Lowest level of a hexomino with repulsive walls

· A B C
D E F ·

In the union of these 6 unit squares, a particle has the energy ∫|∇ψ|² + ∮αψ², so that ∂ψ/∂n + αψ = 0 on the boundary. Here α = 3 on every wall. Bound the lowest eigenvalue λ, in the continuum. Also bound s = ∫ψ² over the walls with α = 3, for the normalized ground state.

Bounds are rounded outwards (lower ones down, upper ones up). Gaps and the bounds on s come from the printed numbers.

A constant ψ gives λ ≤ (3×12)/6 = 6. Along a straight run of squares, the energy per unit probability is at least the lowest level of an interval with the same length and end coefficients.

direction | runs | length | α at the ends | level ≥
along x | ABC, DEF | 3 | 3, 3 | 0.741
along y | AE, BF | 2 | 3, 3 | 1.421
along y | C, D | 1 | 3, 3 | 3.906

No square's two runs are cheaper than A's, so slicing gives λ ≥ 2.162.

From above, try a piecewise bilinear ψ with these corner values:

 ·  3  7  5  1
 0  8 20  8  0
 1  5  7  3  ·

Summed over A to F, ∫|∇ψ|² = (934 + 778 + 238 + 238 + 778 + 934)/6 = 650 and ∫ψ² = (3700 + 3964 + 556 + 556 + 3964 + 3700)/36 = 1370/3. The integral of ψ² is 254 where α = 3. So λ ≤ 2118/685 ≤ 3.092.

Hersch's method gives each shared edge its own number p, and adds p∫ψ² over that edge to the energy on one side and −p∫ψ² on the other, which changes nothing in total. Each square then separates into intervals with these Robin coefficients at their ends (α at walls), and λ is at least the lowest square's level. The table gives each interval's two coefficients and its ground state, with rounded constants and coordinates measured within the square, and adds up the exact levels, each rounded down.

square | x ends: ground state | y ends: ground state | level ≥
A | (3, −0.02): sin(1.18x + 0.37) | (−0.16, 3): sin(1.08(1−y) + 0.35) | 1.390 + 1.162 = 2.552
B | (0.02, 1.26): cos(0.947x − 0.021) | (0.16, 3): sin(1.29(1−y) + 0.41) | 0.897 + 1.660 = 2.557
C | (−1.26, 3): sinh(1.15(1−x) + 0.41) | (3, 3): sin(1.98y + 0.58) | −1.330 + 3.906 = 2.576
D | (3, −1.26): sinh(1.15x + 0.41) | (3, 3): sin(1.98y + 0.58) | −1.330 + 3.906 = 2.576
E | (1.26, 0.02): cos(0.947x − 0.93) | (3, 0.16): sin(1.29y + 0.41) | 0.897 + 1.660 = 2.557
F | (−0.02, 3): sin(1.18(1−x) + 0.37) | (3, −0.16): sin(1.08y + 0.35) | 1.390 + 1.162 = 2.552

Hence λ ≥ 2.552, set by A and F. Subdividing tightens this. Each row below uses the optimal p on its grid for the lower bound, and Rayleigh–Ritz with piecewise biquadratic functions for the upper one. Graded parts grow as 1:3:5:… from both ends.

parts per side | numbers p | functions | lower | upper | gap/upper | time
1 | 6 | 37 | 2.557 | 2.602 | 1.7% | 8 ms
2 equal | 36 | 121 | 2.577 | 2.595 | 0.69% | 10 ms
4 graded | 168 | 433 | 2.5879 | 2.5927 | 0.19% | 30 ms
8 graded | 720 | 1633 | 2.5911 | 2.5925 | 0.054% | 70 ms
16 graded | 2976 | 6337 | 2.59209 | 2.59242 | 0.013% | 0.3 s

If α = 3 is changed to β, the old ground state shows that the new level is at most 2.59242 + (β − 3)s.

β | lower | upper | hence
1.5 | 1.8102 | 1.8105 | s ≤ 0.522
2.7 | 2.4735 | 2.4741 | s ≤ 0.397
3.3 | 2.6973 | 2.6980 | s ≥ 0.349
4.5 | 3.0244 | 3.0254 | s ≥ 0.287

The best biquadratic trial state has s = 0.372, with 30.6% along the bottom of DEF, 30.6% along the top of ABC, 13.1% along the left of A, 13.1% along the right of F and 12.7% along the other four (rounding makes the sum 100.1%).